# A lower bound from sets of anticommuting Pauli strings: one C–S π bond and two lone pairs of the molecule C#CC=S

The molecule C₃H₂S (SMILES C#CC=S, with its heavy atoms numbered from the left). It lies in the xy plane. Bond lengths in Å: C3–S 1.63. We keep 6 electrons in 4 localized RHF/6-31G orbitals, and freeze the other 30. Filled in the mean field: 1 = s(S), 2 = πz(C3–S), 3 = p(S). Empty: 4 = πz*(C3–S). Only the repulsion integrals that round to at least 30 millihartree in size are kept, and the mean field of the others is included in h.

H = Σ h_pq E_pq + ½ Σ (pq|rs) (E_pq E_rs − δ_qr E_ps), where E_pq = a†_p↑ a_q↑ + a†_p↓ a_q↓. It is defined by these rounded integrals, in units of 5 millihartree, with h_pq = h_qp and (pq|rs) = (qp|rs) = (rs|pq). Any others are zero.
h11 = −562, h22 = −442, h33 = −478, h44 = −361, h24 = 62
(11|11) = 111, (11|22) = 75, (11|33) = 92, (11|44) = 66, (22|22) = 77, (22|33) = 72, (22|44) = 77, (33|33) = 93, (33|44) = 65, (44|44) = 90
(12|12) = 11, (13|13) = 18, (14|14) = 8, (24|24) = 23
(11|24) = −22, (33|24) = −14, (44|24) = 13
(12|14) = −9

Proved bounds are rounded outwards, and the gaps between them come from the printed numbers. Means, estimates and other approximate numbers below are rounded one at a time, so a list of them can miss its exact total in the last digit, and one that shows as zero may just be small. The bounds and gains that are used to compare choices come from unrounded coefficients, so a proof with rounded ones can differ from them. Choices that are combined are tuned again together, so their gains do not simply add.

The aim is to bound the lowest energy E with three up and three down electrons from below, mainly by using which terms of H anticommute.

## Pauli strings

Give each spin orbital a qubit, and write a string as its 4 up qubits, a dot and its 4 down qubits. The Jordan–Wigner mapping turns an occupation into (1 − Z)/2, and a hop a†_p a_q + a†_q a_p into (XZ…ZX + YZ…ZY)/2, running from p to q. With fixed numbers of up and down electrons, exchanging X and Y in a half that has an even number of each, as all of ours do, leaves a string's mean unchanged, and so does exchanging the two halves, in a ground state that is even or odd under reversing all spins. So we may add up the coefficients of such equivalent strings, and later use whichever of them is convenient. Then E is the mean, in that ground state, of
−1333.25 + 292 ZIII·IIII + 196.5 IZII·IIII + 211.5 IIZI·IIII + 123.5 IIIZ·IIII + 32 ZZII·IIII + 37 ZIZI·IIII + 29 ZIIZ·IIII + 27.75 ZIII·ZIII + 37.5 ZIII·IZII + 46 ZIII·IIZI + 33 ZIII·IIIZ + 36 IZZI·IIII + 27 IZIZ·IIII + 19.25 IZII·IZII + 36 IZII·IIZI + 38.5 IZII·IIIZ + 32.5 IIZZ·IIII + 23.25 IIZI·IIZI + 32.5 IIZI·IIIZ + 22.5 IIIZ·IIIZ + 14 IXIX·IIII + 74 IXZX·IIII + 13 ZXZX·IIII + 22 IXZX·ZIII + 14 IXZX·IIZI − 13 IXZX·IIIZ + 11 XXII·XXII − 18 XXII·XZZX + 18 XZXI·XZXI + 8 XZZX·XZZX + 23 IXZX·IXZX

Each string P has P² = 1, so 1 ± P = (1 ± P)²/2 is a square. Bounding every string by itself gives E ≥ −1333.25 − 1561.25 = −2894.5.

## A trial state

H is small enough to diagonalize numerically, so we use the ground state and its energy to choose a short trial state, allowing up to nine configurations and 36 determinants in all. For an upper bound, mix these configurations, where |2↑2↓⟩ means a†_1↑ a†_1↓ a†_2↑ a†_3↑ a†_3↓ a†_4↓ acting on the vacuum, and so on:
φ1 = |2220⟩
φ2 = |2022⟩
φ3 = |2↑2↓⟩ − |2↓2↑⟩
The determinant |2220⟩ has the energy −2·562 − 2·442 − 2·478 + 111 + 77 + 93 + 4·75 + 4·92 + 4·72 − 2·11 − 2·18 = −1785. By the Slater–Condon rules, the lower triangle of ⟨φi|H + 1785|φj⟩ is
φ1: 0
φ2: 23, 117
φ3: −2, 24, 150
Take ψ = 20 φ1 − 4 φ2 + φ3. Then ⟨ψ|H + 1785|ψ⟩ = −1930 and ⟨ψ|ψ⟩ = 418, so E ≤ −1785 − 1930/418 ≤ −1789.61.

## Using the numbers of electrons

A term c P wastes |c| + c ⟨P⟩, which we work out, like the later slacks and sums of squares, from unrounded means. In ψ, the strings with only Z waste about 886.2, and the others waste 218.7. But the numbers of electrons are fixed, so
M↑ = 2 + ZIII·IIII + IZII·IIII + IIZI·IIII + IIIZ·IIII
is zero. So we can add ½ (M B + B M) for any B, which is the product M B without the pairs of strings that anticommute. Each string in B adds its coefficient to all its products with a single Z, so it can reduce several of them at once. We can also subtract a product (1 ± P)(1 ± P′) of commuting strings, which is a square, and wastes little if one factor nearly vanishes in ψ. We let B have a constant, each single Z and each hop with a nonzero (pq|rr), and allow every product in which P and P′ are single Z, or are ZZ that share a Z. We expect good multiples to cancel the strings whose signs are wrong for ψ, and to leave large ones with the right sign, as the next step will need those. To find the multiples, we don't use ψ, but look ahead, and tune them for a high bound together with sets of anticommuting strings of any size, with a small penalty on the products. We keep those multiples throughout, though others may suit single strings or pairs better. With multiples that were tuned numerically, together with anticommuting sets, adding
M↑ (−102 − 18.75 ZIII·IIII − 13.25 IZII·IIII − 28.25 IIZI·IIII − 4.25 IIIZ·IIII − 23.25 IIII·ZIII − 19.25 IIII·IZII − 22.75 IIII·IIZI − 9.75 IIII·IIIZ − 23 IXZX·IIII − 14 IIII·IXZX)
and subtracting
4.5(1 + ZIII·IIII)(1 + IIII·ZIII) + 0.5(1 + IIZI·IIII)(1 + IIII·IIZI) + 3.25(1 − IIIZ·IIII)(1 − IIII·IIIZ) + 9.5(1 + IZIZ·IIII)(1 + IZII·IIIZ)
leaves the constant −1619.5 and these strings.

| string | coefficient | mean in ψ |
| --- | --- | --- |
| ZIII·IIII | 97 | −1.00 |
| IZII·IIII | 29.5 | −0.92 |
| IIZI·IIII | 6.5 | −1.00 |
| ZIZI·IIII | −10 | 1.00 |
| ZIIZ·IIII | 6 | −0.92 |
| ZIII·IZII | −5 | 0.92 |
| IZZI·IIII | −5.5 | 0.92 |
| IZII·IIZI | −6 | 0.92 |
| IXIX·IIII | −9 | −0.08 |
| ZXZX·IIII | −10 | −0.08 |
| IXZX·ZIII | 8 | −0.08 |
| IXZX·IZII | −14 | −0.11 |
| IXZX·IIIZ | −27 | 0.11 |
| XXII·XXII | 11 | 0.00 |
| XXII·XZZX | −18 | 0.00 |
| XZXI·XZXI | 18 | 0.00 |
| XZZX·XZZX | 8 | 0.00 |
| IXZX·IXZX | 23 | −0.38 |

The products waste about 0.5. Now the strings with only Z waste about 4.2 and the others 136.7, and bounding each by itself gives E ≥ −1619.5 − 311.5 = −1931.

## Pairs of anticommuting strings

Two strings anticommute when the number of places at which they have different letters, neither of them I, is odd. If all the strings in A = Σ c P anticommute with each other, their cross terms cancel and A² = Σ c². So for any r ≥ √(Σ c²), r + A ≥ (r + A)²/2r ≥ 0, and the whole set costs r in place of Σ |c|. We take r to be that root, rounded up. A small term x that joins a large term z then adds only about x²/2z. So we expect a string whose mean is small to do best with a partner that is large and already has the right sign. A large string can be divided among several sets, and it is best divided in proportion to the sizes of its partners.

Searching numerically through the 88 inequivalent pairs for the best bound, and then dropping any that add little, gives these.

| set | r | slack in ψ |
| --- | --- | --- |
| 9.4 IZII·IIII − 9 IXIX·IIII | 13.02 | 5.07 |
| 10.5 IZII·IIII − 10 ZXZX·IIII | 14.5 | 5.62 |
| −5.5 IZZI·IIII + 8 IXZX·ZIII | 9.71 | 4.04 |
| 9.6 IZII·IIII − 9.2 IXZX·IZII | 13.3 | 5.54 |
| −6 IZII·IIZI − 6.8 IXZX·IIIZ | 9.07 | 2.78 |
| −5 ZIII·IZII − 4.8 IZII·IXZX | 6.94 | 2.90 |
| 21.4 ZIII·IIII + 11 XXII·XXII | 24.07 | 2.67 |
| 25 ZIII·IIII − 12.9 XXII·XZZX | 28.14 | 3.14 |
| −10 ZIZI·IIII − 5.1 XXII·XZZX | 11.23 | 1.23 |
| 35 ZIII·IIII + 18 XZXI·YZYI | 39.36 | 4.36 |
| 15.6 ZIII·IIII + 8 XZZX·YZZY | 17.54 | 1.94 |
| −20.2 IXZX·IIIZ + 17.7 IXZX·IXZX | 26.86 | 17.85 |
| 6 ZIIZ·IIII + 5.3 IXZX·IYZY | 8.01 | 0.49 |

That leaves, outside any set,
6.5 IIZI·IIII
whose sizes add up to 6.5, with a slack of about 0.00 in ψ.
Hence E ≥ −1619.5 − 13.02 − 14.5 − 9.71 − 13.3 − 9.07 − 6.94 − 24.07 − 28.14 − 11.23 − 39.36 − 17.54 − 26.86 − 8.01 − 6.5 = −1847.75.

## Larger sets

The same square shows that the means of anticommuting strings obey the uncertainty relation Σ ⟨P⟩² ≤ 1. The bound above, with its best shares, would be reached if each string had the mean −c/r of its set, or ±1 outside any set. A larger set can help only if those means break the relation. Repeat the numerical search, with sets of any size. Its result includes eight larger sets. The table has the three with the largest r, and for comparison three random sets, cut to their three largest strings. The last column is what each would add alone to the pairs' bound (computed, not proved).

| source | strings | means that reach the bound | their sum of squares | the same sum in ψ | gain |
| --- | --- | --- | --- | --- | --- |
| the search | ZIII·IIII, XXII·XZZX, XZXI·YZYI, XZZX·XZZX | −0.89, 0.46, −0.46, −0.46 | 1.42 | 1.00 | 6.5 |
| the search | IZII·IIII, IXZX·IIIZ, YYII·XXII, XXII·XZZX, IXZX·IXZX | −0.72, 0.75, −0.46, 0.46, −0.66 | 1.94 | 1.00 | 10.6 |
| the search | IZII·IIII, IXZX·IZII, XXII·XXII, YYII·XZZX, IXZX·IYZY | −0.72, 0.69, −0.46, 0.46, −0.66 | 1.85 | 1.00 | 6.4 |
| random | IXZX·IZII, YYII·XZZX, IXZX·IYZY | 0.69, 0.46, −0.66 | 1.12 | 0.16 | 0.2 |
| random | IZII·IXZX, YYII·YZZY, XZZX·YYII | 0.69, 0.46, 0.46 | 0.90 | 0.01 | 0.0 |
| random | IIIZ·IXZX, XXII·XZZX, YZZY·XXII | 0.75, 0.46, 0.46 | 0.98 | 0.01 | 0.0 |

In full, that search gives these sets.

| set | r | slack in ψ |
| --- | --- | --- |
| −5.5 IZZI·IIII − 9 IXIX·IIII + 1.4 YYII·XXII − 1.1 YYII·XZZX + 1.6 XZXI·XZXI | 10.82 | 6.46 |
| −6 IZII·IIZI + 8 IXZX·ZIII + 1.3 XXII·XXII − XXII·XZZX + 1.5 XZXI·YZYI | 10.25 | 4.13 |
| 97 ZIII·IIII − 10 XXII·XZZX + 14.9 XZXI·YZYI + 6.7 XZZX·XZZX | 98.88 | 1.88 |
| −10 ZXZX·IIII − 7.2 IIIZ·IXZX + 1.6 XXII·YYII + 0.8 YZZY·YZZY | 12.46 | 12.40 |
| 17.7 IZII·IIII − 14.8 IXZX·IIIZ + 3.4 YYII·XXII − 2.6 XXII·XZZX + 10.1 IXZX·IXZX | 25.55 | 3.77 |
| 6 ZIIZ·IIII − 5 IXZX·IIIZ + 1.1 YYII·XXII − 0.9 XXII·XZZX + 3.4 IXZX·IXZX | 8.64 | 1.27 |
| 11.8 IZII·IIII − 9.9 IXZX·IZII + 2.2 XXII·XXII − 1.7 YYII·XZZX + 6.7 IXZX·IYZY | 17.03 | 4.79 |
| −5 ZIII·IZII − 4.1 IZII·IXZX − 0.7 XXII·YZZY + 0.5 XZZX·XZZX + 2.8 IXZX·IYZY | 7.1 | 1.92 |

That leaves, outside any set,
6.5 IIZI·IIII − 10 ZIZI·IIII
whose sizes add up to 16.5, with a slack of about 0.00 in ψ.
Hence E ≥ −1619.5 − 10.82 − 10.25 − 98.88 − 12.46 − 25.55 − 8.64 − 17.03 − 7.1 − 16.5 = −1826.73.

## Result

So −1826.73 ≤ E ≤ −1789.61 is proved for this Hamiltonian. The window is 37.12 wide (about 186 millihartree). Diagonalizing in floating point gives E ≈ −1789.77, which isn't part of the proof.

# The same method for one N–O π bond and two lone pairs of the molecule O=NCN=CO

The molecule C₂H₄N₂O₂ (SMILES O=NCN=CO, with its heavy atoms numbered from the left). Bond lengths in Å: O1–N2 1.22. We keep 6 electrons in 4 localized RHF/6-31G orbitals, and freeze the other 40. Filled in the mean field: 1 = s(O1), 2 = π(O1–N2), 3 = p(O1). Empty: 4 = π*(O1–N2). Only the repulsion integrals that round to at least 30 millihartree in size are kept, and the mean field of the others is included in h.

H = Σ h_pq E_pq + ½ Σ (pq|rs) (E_pq E_rs − δ_qr E_ps), where E_pq = a†_p↑ a_q↑ + a†_p↓ a_q↓. It is defined by these rounded integrals, in units of 5 millihartree, with h_pq = h_qp and (pq|rs) = (qp|rs) = (rs|pq). Any others are zero.
h11 = −863, h22 = −671, h33 = −779, h44 = −569, h24 = −153
(11|11) = 175, (11|22) = 113, (11|33) = 151, (11|44) = 104, (22|22) = 112, (22|33) = 113, (22|44) = 112, (33|33) = 160, (33|44) = 104, (44|44) = 121
(12|12) = 14, (13|13) = 26, (14|14) = 13, (24|24) = 38
(11|24) = 42, (22|24) = 11, (33|24) = 35
(12|14) = 13

The aim is to bound the lowest energy E with three up and three down electrons from below, mainly by using which terms of H anticommute.

## Pauli strings

Give each spin orbital a qubit, and write a string as its 4 up qubits, a dot and its 4 down qubits. With fixed numbers of up and down electrons, exchanging X and Y in a half that has an even number of each, as all of ours do, leaves a string's mean unchanged, and so does exchanging the two halves, in a ground state that is even or odd under reversing all spins. So we may add up the coefficients of such equivalent strings, and later use whichever of them is convenient. Then E is the mean, in that ground state, of
−2088.5 + 434 ZIII·IIII + 303 IZII·IIII + 344 IIZI·IIII + 214 IIIZ·IIII + 49.5 ZZII·IIII + 62.5 ZIZI·IIII + 45.5 ZIIZ·IIII + 43.75 ZIII·ZIII + 56.5 ZIII·IZII + 75.5 ZIII·IIZI + 52 ZIII·IIIZ + 56.5 IZZI·IIII + 37 IZIZ·IIII + 28 IZII·IZII + 56.5 IZII·IIZI + 56 IZII·IIIZ + 52 IIZZ·IIII + 40 IIZI·IIZI + 52 IIZI·IIIZ + 30.25 IIIZ·IIIZ − 35 IXIX·IIII − 154 IXZX·IIII − 29 ZXZX·IIII − 42 IXZX·ZIII − 11 IXZX·IZII − 35 IXZX·IIZI + 14 XXII·XXII + 26 XXII·XZZX + 26 XZXI·XZXI + 13 XZZX·XZZX + 38 IXZX·IXZX

Bounding every string by itself gives E ≥ −2088.5 − 2511.5 = −4600.

## A trial state

H is small enough to diagonalize numerically, so we use the ground state and its energy to choose a short trial state, allowing up to nine configurations and 36 determinants in all. For an upper bound, mix these configurations, where |2220⟩ means a†_1↑ a†_1↓ a†_2↑ a†_2↓ a†_3↑ a†_3↓ acting on the vacuum, and so on:
φ1 = |2220⟩
φ2 = |2022⟩
The determinant |2220⟩ has the energy −2·863 − 2·671 − 2·779 + 175 + 112 + 160 + 4·113 + 4·151 + 4·113 − 2·14 − 2·26 = −2751. By the Slater–Condon rules, the lower triangle of ⟨φi|H + 2751|φj⟩ is
φ1: 0
φ2: 38, 143
Take ψ = 20 φ1 − 5 φ2. Then ⟨ψ|H + 2751|ψ⟩ = −4025 and ⟨ψ|ψ⟩ = 425, so E ≤ −2751 − 4025/425 ≤ −2760.47.

## Using the numbers of electrons

A term c P wastes |c| + c ⟨P⟩, which we work out, like the later slacks and sums of squares, from unrounded means. In ψ, the strings with only Z waste about 1434.4, and the others waste 405.1. But the numbers of electrons are fixed, so
M↑ = 2 + ZIII·IIII + IZII·IIII + IIZI·IIII + IIIZ·IIII
is zero. So we can add ½ (M B + B M) for any B, which is the product M B without the pairs of strings that anticommute. With multiples that were tuned numerically, together with anticommuting sets, adding
M↑ (−171.25 − 34 ZIII·IIII − 15.5 IZII·IIII − 41 IIZI·IIII − 9.5 IIIZ·IIII − 36 IIII·ZIII − 28 IIII·IZII − 39.5 IIII·IIZI − 16 IIII·IIIZ + 40 IXZX·IIII + 37 IIII·IXZX)
and subtracting
7.75(1 + ZIII·IIII)(1 + IIII·ZIII) + 0.5(1 + IIZI·IIII)(1 + IIII·IIZI) + 3.5(1 + IIZI·IIII)(1 − IIII·IIIZ) + 2.25(1 − IIIZ·IIII)(1 − IIII·IIIZ) + 12(1 + IZIZ·IIII)(1 + IZII·IIIZ)
leaves the constant −2557 and these strings.

| string | coefficient | mean in ψ |
| --- | --- | --- |
| ZIII·IIII | 107.25 | −1.00 |
| IZII·IIII | 44.75 | −0.88 |
| IIZI·IIII | 7.25 | −1.00 |
| IIIZ·IIII | −0.25 | 0.88 |
| ZIZI·IIII | −12.5 | 1.00 |
| ZIIZ·IIII | 2 | −0.88 |
| ZIII·IZII | −7.5 | 0.88 |
| IZII·IIZI | −11 | 0.88 |
| IIZZ·IIII | 1.5 | −0.88 |
| IXIX·IIII | 5 | 0.00 |
| ZXZX·IIII | 11 | 0.00 |
| IXZX·ZIII | −5 | 0.00 |
| IXZX·IZII | 26 | 0.00 |
| IXZX·IIZI | 2 | 0.00 |
| IXZX·IIIZ | 37 | 0.00 |
| XXII·XXII | 14 | 0.00 |
| XXII·XZZX | 26 | 0.00 |
| XZXI·XZXI | 26 | 0.00 |
| XZZX·XZZX | 13 | 0.00 |
| IXZX·IXZX | 38 | −0.47 |

The products waste about 0.5. Now the strings with only Z waste about 7.9 and the others 185.1, and bounding each by itself gives E ≥ −2557 − 397 = −2954.

## Pairs of anticommuting strings

Searching numerically through the 108 inequivalent pairs for the best bound, and then dropping any that add little, gives these.

| set | r | slack in ψ |
| --- | --- | --- |
| 5.1 IZII·IIII + 5 IXIX·IIII | 7.15 | 2.65 |
| 11.3 IZII·IIII + 11 ZXZX·IIII | 15.77 | 5.80 |
| 5.1 IZII·IIII − 5 IXZX·ZIII | 7.15 | 2.65 |
| 15.65 IZII·IIII + 15.3 IXZX·IZII | 21.89 | 8.08 |
| −11 IZII·IIZI + 10.7 IXZX·IZII | 15.35 | 5.64 |
| 7.6 IZII·IIII + 7.4 IXZX·IIIZ | 10.61 | 3.90 |
| 22.5 ZIII·IIII + 14 XXII·XXII | 26.5 | 4.00 |
| 41.85 ZIII·IIII + 26 XXII·XZZX | 49.27 | 7.42 |
| 7.25 IIZI·IIII + 4.5 XZXI·XZXI | 8.54 | 1.29 |
| 34.5 ZIII·IIII + 21.5 XZXI·YZYI | 40.66 | 6.16 |
| 8.4 ZIII·IIII + 5.2 XZZX·YZZY | 9.88 | 1.48 |
| −12.5 ZIZI·IIII + 7.8 XZZX·YZZY | 14.74 | 2.24 |
| 29.6 IXZX·IIIZ + 30.3 IXZX·IXZX | 42.36 | 28.10 |
| −7.5 ZIII·IZII + 7.7 IXZX·IYZY | 10.75 | 0.51 |

That leaves, outside any set,
−0.25 IIIZ·IIII + 2 ZIIZ·IIII + 1.5 IIZZ·IIII + 2 IXZX·IIZI
whose sizes add up to 5.75, with a slack of about 2.44 in ψ.
Hence E ≥ −2557 − 7.15 − 15.77 − 7.15 − 21.89 − 15.35 − 10.61 − 26.5 − 49.27 − 8.54 − 40.66 − 9.88 − 14.74 − 42.36 − 10.75 − 5.75 = −2843.37.

## Larger sets

Repeat the numerical search, with sets of any size. Its result includes nine larger sets. The table has the three with the largest r, and for comparison four random sets, cut to their three largest strings. The last column is what each would add alone to the pairs' bound (computed, not proved).

| source | strings | means that reach the bound | their sum of squares | the same sum in ψ | gain |
| --- | --- | --- | --- | --- | --- |
| the search | ZIII·IIII, XXII·XZZX, XZXI·YZYI, XZZX·XZZX | −0.85, −0.53, −0.53, −0.53 | 1.56 | 1.00 | 10.6 |
| the search | IZII·IIII, IXZX·IIIZ, YYII·XXII, XXII·XZZX, IXZX·IXZX | −0.72, −0.70, −0.53, −0.53, −0.72 | 2.07 | 1.00 | 20.4 |
| the search | IZII·IIII, IXZX·IZII, XXII·XXII, YYII·XZZX, IXZX·IYZY | −0.72, −0.70, −0.53, −0.53, −0.72 | 2.07 | 1.00 | 13.2 |
| random | IZII·IIII, XXII·XXII, XXII·XZZX | −0.72, −0.53, −0.53 | 1.07 | 0.78 | 0.1 |
| random | IZII·IXZX, XXII·YZZY, YZZY·YYII | −0.70, −0.53, −0.53 | 1.05 | 0.00 | 0.0 |
| random | IZII·IXZX, YYII·YZZY, XZZX·YYII | −0.70, −0.53, −0.53 | 1.05 | 0.00 | 0.0 |
| random | IIIZ·IXZX, YYII·YYII, XZZX·YZZY | −0.70, −0.53, −0.53 | 1.05 | 0.00 | 0.0 |

In full, that search gives these sets.

| set | r | slack in ψ |
| --- | --- | --- |
| −11 IZII·IIZI + 11 ZXZX·IIII + 2.2 XXII·XXII + 1.6 XXII·XZZX + 3.3 XZXI·YZYI | 16.14 | 6.43 |
| 5 IXIX·IIII + 4.1 IIIZ·IXZX + 0.6 YYII·XZZX + 0.6 XZZX·XXII | 6.53 | 6.53 |
| −5 IXZX·ZIII + 4.1 IIIZ·IXZX + 0.6 XXII·XZZX + 0.6 YZZY·XXII | 6.53 | 6.53 |
| 107.25 ZIII·IIII + 11 XXII·XZZX + 22.7 XZXI·YZYI + 10.5 XZZX·XZZX | 110.68 | 3.43 |
| 2 IXZX·IIZI + 1.6 IIIZ·IXZX + 0.4 YYII·YYII + 0.2 XZZX·YZZY | 2.6 | 2.60 |
| −12.5 ZIZI·IIII + 1.7 XXII·XXII + 1.3 XXII·XZZX + 1.3 XZZX·YYII + 1.2 XZZX·YZZY | 12.81 | 0.31 |
| 26.65 IZII·IIII + 27.2 IXZX·IIIZ + 5.8 YYII·XXII + 4.3 XXII·XZZX + 19.4 IXZX·IXZX | 43.35 | 10.71 |
| 18.1 IZII·IIII + 18.4 IXZX·IZII + 3.9 XXII·XXII + 2.9 YYII·XZZX + 13.2 IXZX·IYZY | 29.4 | 7.22 |
| −7.5 ZIII·IZII + 7.6 IZII·IXZX + 1.2 XXII·YZZY + 1.1 XZZX·XZZX + 5.4 IXZX·IYZY | 12.08 | 2.92 |

That leaves, outside any set,
7.25 IIZI·IIII − 0.25 IIIZ·IIII + 2 ZIIZ·IIII + 1.5 IIZZ·IIII
whose sizes add up to 11, with a slack of about 0.44 in ψ.
Hence E ≥ −2557 − 16.14 − 6.53 − 6.53 − 110.68 − 2.6 − 12.81 − 43.35 − 29.4 − 12.08 − 11 = −2808.12.

## Result

So −2808.12 ≤ E ≤ −2760.47 is proved for this Hamiltonian. The window is 47.65 wide (about 238 millihartree). Diagonalizing in floating point gives E ≈ −2760.80, which isn't part of the proof.